Building the Kantorovich potential of three electrons on 10 sites of a triangular lattice

A finite lattice model has three electrons, at most two per site. Along two unit vectors at 60°, the sites are A (1,0), B (1,1), C (2,1), D (3,1), E (4,1), F (1,2), G (2,2), H (0,3), J (2,3), K (3,3):

  A
   B C D E
    F G
   H   J K

The Coulomb pair energy 60/r is rounded to w = 60, 35, 30, 23, 20, 17, 17, 14 at squared distances r² = 1, 3, 4, 7, 9, 12, 13, 19. A pair on one site has w = 180. The mean occupations are ρ = A 0.4, B 0.4, C 0.4, D 0.3, E 0.1, F 0.2, G 0.4, H 0.1, J 0.3, K 0.4. A plan is a mixture of configurations (lists of occupied sites) with these means, and V is the least mean repulsion of any plan. No quantum state with these occupations has less.

The pair energies are
    A   B   C   D   E   F   G   H   J   K
A 180  60  35  23  17  30  23  23  17  14
B     180  60  30  20  60  35  35  23  17
C         180  60  30  60  60  30  30  23
D             180  60  35  60  23  35  30
E                 180  23  35  17  30  35
F                     180  60  60  35  23
G                         180  35  60  35
H                             180  30  20
J                                 180  60
K                                     180

Given any potential u on the sites, call a configuration's repulsion minus its sum of u its net energy. If c is the lowest of the 210 net energies, averaging gives V ≥ c + Σ u_i ρ_i. Start from the Fermi–Amaldi potential, 2/3 of Σ_j w_ij ρ_j, rounded: u = A 98, B 116, C 125, D 107, E 71, F 106, G 125, H 70, J 102, K 96. The lowest is BGK, with c = 87 − 116 − 125 − 96 = −250, so V ≥ −250 + 322 = 72.

If every lowest configuration has at most k electrons in a set S, but ρ(S) > k, raising u on S by δ gains δ(ρ(S) − k), until a fuller configuration ties. Each step scans many sets for an S with a large gain. It lists the configurations that are lowest, then one that ties with them soonest and its present net energy.
1. S = CDEFGH has ρ = 1.5 but gets 1 from BGK. ACG has 2 there, at 118 − 98 − 125 − 125 = −230, so δ = 20. Now u = (98, 116, 145, 127, 91, 126, 145, 90, 102, 96), c = −270, V ≥ 82.
2. S = EFHJ has ρ = 0.7 but gets none from ACG, BGK. ACJ has 1 there, at 82 − 98 − 145 − 102 = −263, so δ = 7. Now u = (98, 116, 145, 127, 98, 133, 145, 97, 109, 96), c = −270, V ≥ 86.9.
3. S = BCDH has ρ = 1.2 but gets 1 from ACG, ACJ, ADF, BGK. CHK has 2 there, at 73 − 145 − 97 − 96 = −265, so δ = 5. Now u = (98, 121, 150, 132, 98, 133, 145, 102, 109, 96), c = −275, V ≥ 87.9.
4. S = BCDE has ρ = 1.2 but gets 1 from ACG, ACJ, ADF, BGK, CHK. BDJ has 2 there, at 88 − 121 − 132 − 109 = −274, so δ = 1. Now u = (98, 122, 151, 133, 99, 133, 145, 102, 109, 96), c = −276, V ≥ 88.1.
5. S = CDEFGJK has ρ = 2.1 but gets 2 from ACG, ACJ, ADF, BDJ, BEG, BGK, CHK. CFK has 3 there, at 106 − 151 − 133 − 96 = −274, so δ = 2. Now u = (98, 122, 153, 135, 101, 135, 147, 102, 111, 98), c = −280, V ≥ 88.3.

The lowest configurations can now be mixed into ρ, and such a plan attains the bound:
probability | configuration | repulsion | sum of u
0.2 | ACJ | 35 + 17 + 30 = 82 | 362
0.2 | BGK | 35 + 17 + 35 = 87 | 367
0.1 | ACG | 35 + 23 + 60 = 118 | 398
0.1 | ADF | 23 + 30 + 35 = 88 | 368
0.1 | BDJ | 30 + 23 + 35 = 88 | 368
0.1 | BEG | 20 + 35 + 35 = 90 | 370
0.1 | CHK | 30 + 23 + 20 = 73 | 353
0.1 | DFK | 35 + 30 + 23 = 88 | 368
Hence V = 0.2·82 + 0.2·87 + 0.1·118 + 0.1·88 + 0.1·88 + 0.1·90 + 0.1·73 + 0.1·88 = 88.3, which is 153.69 below the mean field, ½Σ_ij w_ij ρ_i ρ_j = 241.99. Relative to that 153.69, the gap was 11% initially, 4.1% after step 1, 0.26% after step 3 and 0.13% after step 4.

Since c doesn't depend on ρ, the same u is a tangent bound for every other density:
charge moved | tangent bound | exact | an optimal plan
0.1 from B to J | 88.3 − 0.1·11 = 87.2 | 88.2 | 0.3 ACJ + 0.2 BGK + 0.1 ADG + 0.1 BEG + 0.1 CHK + 0.1 DFJ + 0.1 DFK
0.2 from A to B | 88.3 + 0.2·24 = 93.1 | 93.8 | 0.2 BDJ + 0.2 BGK + 0.1 ACG + 0.1 ADF + 0.1 BCJ + 0.1 BEG + 0.1 CFK + 0.1 CHK
0.3 from K to F | 88.3 + 0.3·37 = 99.4 | 102.7 | 0.3 ADF + 0.2 CFJ + 0.1 ACG + 0.1 BCJ + 0.1 BEG + 0.1 BGH + 0.1 BGK
0.4 from A to E | 88.3 + 0.4·3 = 89.5 | 90.5 | 0.3 BEG + 0.2 CEJ + 0.2 DFK + 0.1 BDJ + 0.1 CGK + 0.1 CHK